Relaxation of a shock in a biased exclusion process with up to 4 particles a site

A particle hops from a site with a to a neighbour with b at rate u(a)v(b) times 25/26 to the right and 1/26 to the left, where u(1…4) = 1, 1, 2, 2 and v(0…3) = 3, 3, 1, 1. Detailed balance makes minus the generator similar to a symmetric H = Σhᵢ on the infinite chain. Bound Δ, the infimum of its positive spectrum over finite changes to the empty chain, the full chain and the kink that is empty on the left and full on the right.

All bounds are rounded outwards (lower ones down, upper ones up). The percentage width comes from the printed bounds, as does the percentage after “at least”, which is rounded down.

By occupations, minus the generator has these nonzero blocks on one bond:
01 10: [[3,−3], [−75,75]]/26, eigenvalues 0, 3
02 11 20: [[3,−3,0], [−75,78,−3], [0,−75,75]]/26, eigenvalues 0, 63/26, 93/26
03 12 21 30: [[6,−6,0,0], [−25,28,−3,0], [0,−75,76,−1], [0,0,−150,150]]/26, characteristic polynomial x(676x³ − 6760x² + 18727x − 13518), eigenvalues 0, 1.13, 3.02, 5.85
04 13 22 31 40: [[6,−6,0,0,0], [−25,31,−6,0,0], [0,−25,26,−1,0], [0,0,−150,151,−1], [0,0,0,−150,150]]/26, eigenvalues 0, 0.718, 1.66, 5.34, 6.28
14 23 32 41: [[6,−6,0,0], [−25,27,−2,0], [0,−50,51,−1], [0,0,−150,150]]/26, characteristic polynomial x(676x³ − 6084x² + 14045x − 9012), eigenvalues 0, 1.11, 2.06, 5.83
24 33 42: [[1,−1,0], [−25,26,−1], [0,−25,25]]/13, eigenvalues 0, 21/13, 31/13
34 43: [[1,−1], [−25,25]]/13, eigenvalues 0, 2
The largest eigenvalue of any block is at most 63/10. The slowest blocks on two bonds are
3 particles: eigenvalues 0, 1.08, 2.68, 2.98, 3.15, …
4 particles: eigenvalues 0, 0.701, 1.61, 2.54, 3.18, …
5 particles: eigenvalues 0, 1.06, 1.62, 2.37, 2.86, …
6 particles: eigenvalues 0, 1.31, 1.77, 1.96, 2.52, …
7 particles: eigenvalues 0, 1.09, 1.55, 2.01, 2.10, …
8 particles: eigenvalues 0, 0.696, 1.58, 1.74, 2.18, …
9 particles: eigenvalues 0, 1.04, 1.81, 1.99, 2.17, …
244 334 343 424 433 442: [[1,−1,0,0,0,0], [−25,27,−1,−1,0,0], [0,−25,26,0,−1,0], [0,−25,0,26,−1,0], [0,0,−25,−25,51,−1], [0,0,0,0,−25,25]]/13, characteristic polynomial x(x − 2)(169x² − 676x + 626)(169x² − 1014x + 1302), eigenvalues 0, (26 − 5√2)/13, (39 − √219)/13, 2, (26 + 5√2)/13, …
344 434 443: [[1,−1,0], [−25,26,−1], [0,−25,25]]/13, eigenvalues 0, 21/13, 31/13

Upper bounds. A lone particle or hole has the band w(1 − (5/13)cos k), with w = 3 or 2, so Δ ≤ 16/13. A kink's sector has exactly one zero mode, so by min–max the second level of any truncation is at least Δ. The configurations …0044…, …001344…, …0010344…, …002244…, …0014344… give [[6,−6,0,0,0], [−25,36,−3,−6,−2], [0,−75,86,0,0], [0,−25,0,31,0], [0,−50,0,0,61]]/26, whose lowest level is about 0.0130 and whose second is at most 0.853. A droplet, a few particles in the empty chain or holes in the full one, has no zero mode, so its first level counts. It is taken up to translation, at k = 0. Keeping more and more configurations:
sector of | configurations kept | Δ ≤ | seconds, including any abandoned larger truncations
…0044… | 5, 23, 226 | 0.853, 0.6810, 0.67563 | 0.6
…00144… | 7, 29, 272 | 1.12, 1.000, 0.990 | 0.6
…00244… | 8, 32, 290 | 1.62, 1.23, 1.18 | 0.7
…00344… | 7, 29, 272 | 1.14, 1.05, 1.04 | 0.7
…00200… | 3, 5, 9, 15, 31 | 2.57, 2.56, 2.56, 2.56, 2.56 | 0.05
…00300… | 6, 15, 45, 120, 496 | 3.49, 3.46, 3.46, 3.46, 3.46 | 1
…00400… | 7, 22, 95, 372 | 3.88, 3.67, 3.66, 3.66 | 1
…004100… | 12, 45, 238 | 4.49, 4.25, 4.24 | 1
…44244… | 3, 5, 9, 15, 31 | 1.71, 1.71, 1.71, 1.71, 1.71 | 0.05
…44144… | 6, 15, 45, 120, 496 | 2.57, 2.53, 2.52, 2.52, 2.52 | 1
…44044… | 7, 22, 95, 372 | 2.90, 2.74, 2.74, 2.74 | 1
…440344… | 12, 45, 238 | 3.75, 3.45, 3.44 | 0.9

Lower bounds. Let εₘ be the least nonzero level of m consecutive terms with open ends. Terms more than 1 apart commute, so their products are ≥ 0, and ‖h‖ ≤ 6.3. Squaring the block and adding its translates, as Knabe did, then gives Δ ≥ (mεₘ − 6.3)/(m − 1), which no length below makes positive. More flexibly, a semidefinite program makes Σᵢⱼhᵢhⱼ/(m − |i − j|) − γΣhᵢ/m + Y⊗1 − 1⊗Y ≥ 0 on the block, where Y acts on the excited states of m − 1 terms, within each class of strings that they connect. Over all translates Y cancels and only distant products are missing, so H² ≥ γH and Δ ≥ γ.
m | largest matrix | εₘ ≥ | particles in it | unknowns in Y | γ | seconds
2 | 19 | 0.6962 | 8 | 30 | 0.6738 | 0.08
3 | 85 | 0.6794 | 8 | 813 | 0.67541 | 0.8
4 | 381 | 0.6772 | 12 | – | not run | 0.5

What mattered at m = 3. Each version of that inequality is limited by a worst block state (uncertified), whose products at distance 0, 1, … add up to about the best γ, in units of its energy. With Y = 0 it has 2, 93, 5% of its energy on successive terms, whereas Y forces equal shares.
version | % of its energy in the leading parts of h, by particles n on the bond | products by distance | γ
Y = 0 | n = 4: 91, n = 7: 4, n = 1: 2, n = 3: 1, the rest: 2 | 0.842, −0.226, 0.001 | 0.617
no products beyond distance 1 | n = 4: 93, n = 7: 3, n = 3: 1, n = 1: 1, the rest: 2 | 0.796, −0.122 | 0.6742
full | n = 4: 93, n = 7: 3, n = 3: 1, n = 5: 1, the rest: 2 | 0.795, −0.120, 0.001 | 0.67541

So 0.67541 ≤ Δ ≤ 0.67563, a width of 0.033% of the upper bound. The sector of …0044… therefore has a level at least 45% below the lone particle's and hole's bands.